Relaxation rate of a birth–death process with self-repressed production

A count n = 0, 1, 2, … rises by one at rate b(n) = 0.5n²/(n² + 1) + 40/(n + 5) (cooperative self-activation + self-repressed production) and falls by one at rate d(n) = n (decay). Bound the generator's gap Δ, with no cut-off on n.

Bounds are rounded outwards (lower ones down, upper ones up), and the constant B in Hardy's inequality is rounded up. Percentages come from the printed bounds.

For any observable f, the differences f(n+1) − f(n) decay under a tridiagonal matrix whose row n is −d(n), a(n) = b(n) + d(n+1), −b(n+1). Constants drop out, so its lowest level is Δ. A positive trial vector with successive ratios v(n) gives Chen's Barta-type bound Δ ≥ inf κ(n), κ = a(n) − d(n)/v(n−1) − b(n+1)v(n).
With v = 1, κ = (2n⁶ + 26n⁵ + 190n⁴ + 348n³ + 445n² + 253n + 250)/[2(n + 6)(n + 5)(n² + 1)(n² + 2n + 2)], and runs 25/12, 1.80, 1.66, 1.53, 1.43, 1.36, …. Its infimum is the limit n → ∞, so Δ ≥ 1.
With v = 21/20, κ = (40n⁷ + 1339n⁶ + 11167n⁵ + 70706n⁴ + 127116n³ + 159877n² + 87009n + 87570)/[840(n + 6)(n + 5)(n² + 1)(n² + 2n + 2)], and runs 1.7375, 1.5443, 1.4870, 1.4321, 1.4007, 1.3899, 1.3941, 1.4090, …. Its least value is at n = 5, so Δ ≥ 1.38.

From π(n+1)/π(n) = b(n)/d(n+1), the equilibrium π runs 0.0028, 0.022, 0.077, 0.157, 0.213, 0.210, 0.157, 0.092, 0.044, 0.017, 0.0059, …, with median 5. Hardy's inequality gives Δ ≥ 1/(4B), where B is the largest product of a tail's probability and the resistance Σ1/(πb) between it and the median. From the unrounded π, the largest on each side are 0.258 × 2.13 for n ≤ 3 and 0.162 × 2.61 for n ≥ 7. So Δ ≥ 1/(4 × 0.55) ≥ 0.454.

To force κ ≥ x, take p(n) = b(n+1)v(n) from the pivots p(n) = a(n) − x − b(n)d(n)/p(n−1). Long values of b, d and a are shown to five digits, but used unrounded:
n | b | d | a | p at x = 1.41, rounded down | at 1.42, up
0 | 8 | 0 | 9 | 7.59 | 7.58
1 | 83/12 | 1 | 107/12 | 6.595 | 6.585
2 | 214/35 | 2 | 319/35 | 5.85 | 5.838
3 | 5.45 | 3 | 9.45 | 5.245 | 5.23
4 | 752/153 | 4 | 1517/153 | 4.756 | 4.736
5 | 233/52 | 5 | 545/52 | 4.36 | 4.331
6 | 1678/407 | 6 | 4527/407 | 4.039 | 3.992
7 | 1147/300 | 7 | 3547/300 | 3.787 | 3.7
8 | 232/65 | 8 | 817/65 | 3.619 | 3.432
9 | 3.3510 | 9 | 13.351 | 3.607 | 3.144
10 | 958/303 | 10 | 4291/303 | 3.986 | 2.686
11 | 731/244 | 11 | 3659/244 | – | 1.307
12 | 2.8495 | 12 | 15.849 | – | −11.73
As p(10) ≥ (5/4)b(11), continue with v = 5/4. Then κ(11 + j) − 1.41 ≥ (40j⁷ + 3493j⁶ + 127707j⁵ + 2539430j⁴ + 29680180j³ + 203747132j² + 758914528j + 1177933440)/[200(j + 17)(j + 16)(j² + 22j + 122)(j² + 24j + 145)] ≥ 0, so Δ ≥ 1.41. The pivot −11.73 shows that a finite block has a level at or below 1.42, so Δ ≤ 1.42.

The same two tests, with x optimized:
pivots kept | tail v | Δ ≥ | Δ ≤ | width over the best upper bound | seconds
2 | 21/20 | 1.389 | 6.33 | 349% | 0.4
5 | 21/20 | 1.389 | 2.69 | 92% | 0.4
7 | 21/20 | 1.4089 | 1.84 | 30% | 0.4
9 | 21/20 | 1.4152 | 1.513 | 6.9% | 0.4
11 | 21/20 | 1.41664 | 1.431 | 1.0% | 0.4
14 | 21/20 | 1.41694 | 1.41718 | 0.017% | 0.4
16 | 21/20 | 1.41695 | 1.41697 | 0.0014% | 0.4

So 1.41695 ≤ Δ ≤ 1.41697, a width of 0.0014% of the upper bound. Hardy reaches 32% of that bound, and v = 21/20 reaches 97%. The test function n has ⟨b⟩/Var n ≈ 4.73/3.32, about 1.01 times that bound (uncertified).